Slicing a valley into transverse oscillators

(a) A particle in two dimensions has H = −∇² + V with V = x⁴ + 2x² + 4(y − x/2)² (ħ²/2m = 1). E₀ is its lowest energy. Bound E₀ from below by solving for y at fixed x, and from above by a trial state.
(b) As in (a), with V = 2x⁴ + 2x² + 4(y − x/2)².
(c) As in (a), with V = 4x⁴ + 2x² + 4(y − x/2)².

Bounds are rounded outwards (lower ones down, upper ones up). Gaps and percentages come from the rounded numbers as printed.

(a) At fixed x the y oscillator has energy at least 2. So E₀ is at least the lowest level of a particle on the line, for which now V = x⁴ + 2x² + 2. Its ground state is even, so work on x > 0. For real W(x), integrating ‖ψ′ + Wψ‖² by parts gives H = A†A + U, with A = d/dx + W and U = V + W′ − W² (W(0) = 0 leaves no boundary term). As A†A ≥ 0, E₀ ≥ inf U, and a number lies under U if the difference can be written with no negative term.

With W = ax, U = x⁴ + (2 − a²)x² + a + 2, and inf U is largest near a = 1.62. For W = 3x/2,
  W′ = 3/2 and W² = 9x²/4
  U = x⁴ − x²/4 + 7/2
  U − 223/64 = x⁴ − x²/4 + 1/64 = (x² − 1/8)² ≥ 0
so E₀ ≥ 223/64 > 3.484.

With W = bx² + ax, U = (1 − b²)x⁴ − 2abx³ + (2 − a²)x² + 2bx + a + 2, and inf U is largest near a = 1.61 and b = 0.213. For W = x²/5 + 8x/5,
  W′ = 2x/5 + 8/5 and W² = x⁴/25 + 16x³/25 + 64x²/25
  U = 24x⁴/25 − 16x³/25 − 14x²/25 + 2x/5 + 18/5
  U − 18/5 = 24x⁴/25 − 16x³/25 − 14x²/25 + 2x/5 = x(x − 2/3)²(24x/25 + 71/150) + (1/6)x(x − 16/15)² ≥ 0
so E₀ ≥ 18/5 = 3.6.

Upper bound, in the plane. Under ψ², let x and y − κx/2 be independent Gaussians with variances α and β, and means 0. The Gaussian has ⟨H⟩ = 1/(4α) + 1/(4β) + κ²/(16β) + 3α² + 2α + 4β + α(1 − κ)², and α = 13/50, β = 13/50 and κ = 13/25 give E₀ ≤ 25/26 + 25/26 + 13/200 + 1807/2500 + 26/25 + 936/15625 < 3.811.

So 3.600 ≤ E₀ ≤ 3.811, a gap of 5.5% of the zero-point energy. Numerically (uncertified) E₀ ≈ 3.8050. On the same scale the lower bounds 3.484 and 3.600 miss it by 8.4% and 5.4%, and the upper by 0.16%. The problem on the line has its level near 3.6778, so slicing causes 62% of the best lower bound's miss.

(b) At fixed x the y oscillator has energy at least 2. So E₀ is at least the lowest level of a particle on the line, for which now V = 2x⁴ + 2x² + 2.

With W = ax, U = 2x⁴ + (2 − a²)x² + a + 2, and inf U is largest near a = 1.77. For W = 5x/3,
  W′ = 5/3 and W² = 25x²/9
  U = 2x⁴ − 7x²/9 + 11/3
  U − 269/75 = 2x⁴ − 7x²/9 + 2/25 = 2(x² − 1/5)² + x²/45 ≥ 0
so E₀ ≥ 269/75 > 3.586.

With W = bx² + ax, U = (2 − b²)x⁴ − 2abx³ + (2 − a²)x² + 2bx + a + 2, and inf U is largest near a = 1.75 and b = 0.353. For W = x²/4 + 7x/4,
  W′ = x/2 + 7/4 and W² = x⁴/16 + 7x³/8 + 49x²/16
  U = 31x⁴/16 − 7x³/8 − 17x²/16 + x/2 + 15/4
  U − 799/216 = 31x⁴/16 − 7x³/8 − 17x²/16 + x/2 + 11/216 = (x − 2/3)²(31x²/16 + 41x/24 + 5/144) + (23/72)(x − 1/3)² ≥ 0
so E₀ ≥ 799/216 > 3.699.

Upper bound, in the plane. The Gaussian has ⟨H⟩ = 1/(4α) + 1/(4β) + κ²/(16β) + 6α² + 2α + 4β + α(1 − κ)², and α = 7/32, β = 1/4 and κ = 7/16 give E₀ ≤ 8/7 + 1 + 49/1024 + 371/512 + 1 + 567/8192 < 3.985.

So 3.699 ≤ E₀ ≤ 3.985, a gap of 7.2% of the zero-point energy. Numerically (uncertified) E₀ ≈ 3.9717. On the same scale the lower bounds 3.586 and 3.699 miss it by 9.7% and 6.9%, and the upper by 0.33%. The problem on the line has its level near 3.8525, so slicing causes 44% of the best lower bound's miss.

(c) At fixed x the y oscillator has energy at least 2. So E₀ is at least the lowest level of a particle on the line, for which now V = 4x⁴ + 2x² + 2.

With W = ax, U = 4x⁴ + (2 − a²)x² + a + 2, and inf U is largest near a = 2.00. For W = 2x,
  W′ = 2 and W² = 4x²
  U = 4x⁴ − 2x² + 4
  U − 15/4 = 4x⁴ − 2x² + 1/4 = 4(x² − 1/4)² ≥ 0
so E₀ ≥ 15/4 = 3.75.

With W = bx² + ax, U = (4 − b²)x⁴ − 2abx³ + (2 − a²)x² + 2bx + a + 2, and inf U is largest near a = 1.96 and b = 0.563. For W = x²/2 + 2x,
  W′ = x + 2 and W² = x⁴/4 + 2x³ + 4x²
  U = 15x⁴/4 − 2x³ − 2x² + x + 4
  U − 47/12 = 15x⁴/4 − 2x³ − 2x² + x + 1/12 = x(x − 2/3)²(15x/4 + 3) + (1/3)(x − 1/2)² ≥ 0
so E₀ ≥ 47/12 > 3.91.

Upper bound, in the plane. The Gaussian has ⟨H⟩ = 1/(4α) + 1/(4β) + κ²/(16β) + 12α² + 2α + 4β + α(1 − κ)², and α = 3/16, β = 1/4 and κ = 3/8 give E₀ ≤ 4/3 + 1 + 9/256 + 51/64 + 1 + 75/1024 = 13021/3072 < 4.24.

So 3.91 ≤ E₀ ≤ 4.24, a gap of 7.8% of the zero-point energy. Numerically (uncertified) E₀ ≈ 4.218. On the same scale the lower bounds 3.75 and 3.91 miss it by 11% and 7.3%, and the upper by 0.52%. The problem on the line has its level near 4.108, so slicing causes 36% of the best lower bound's miss.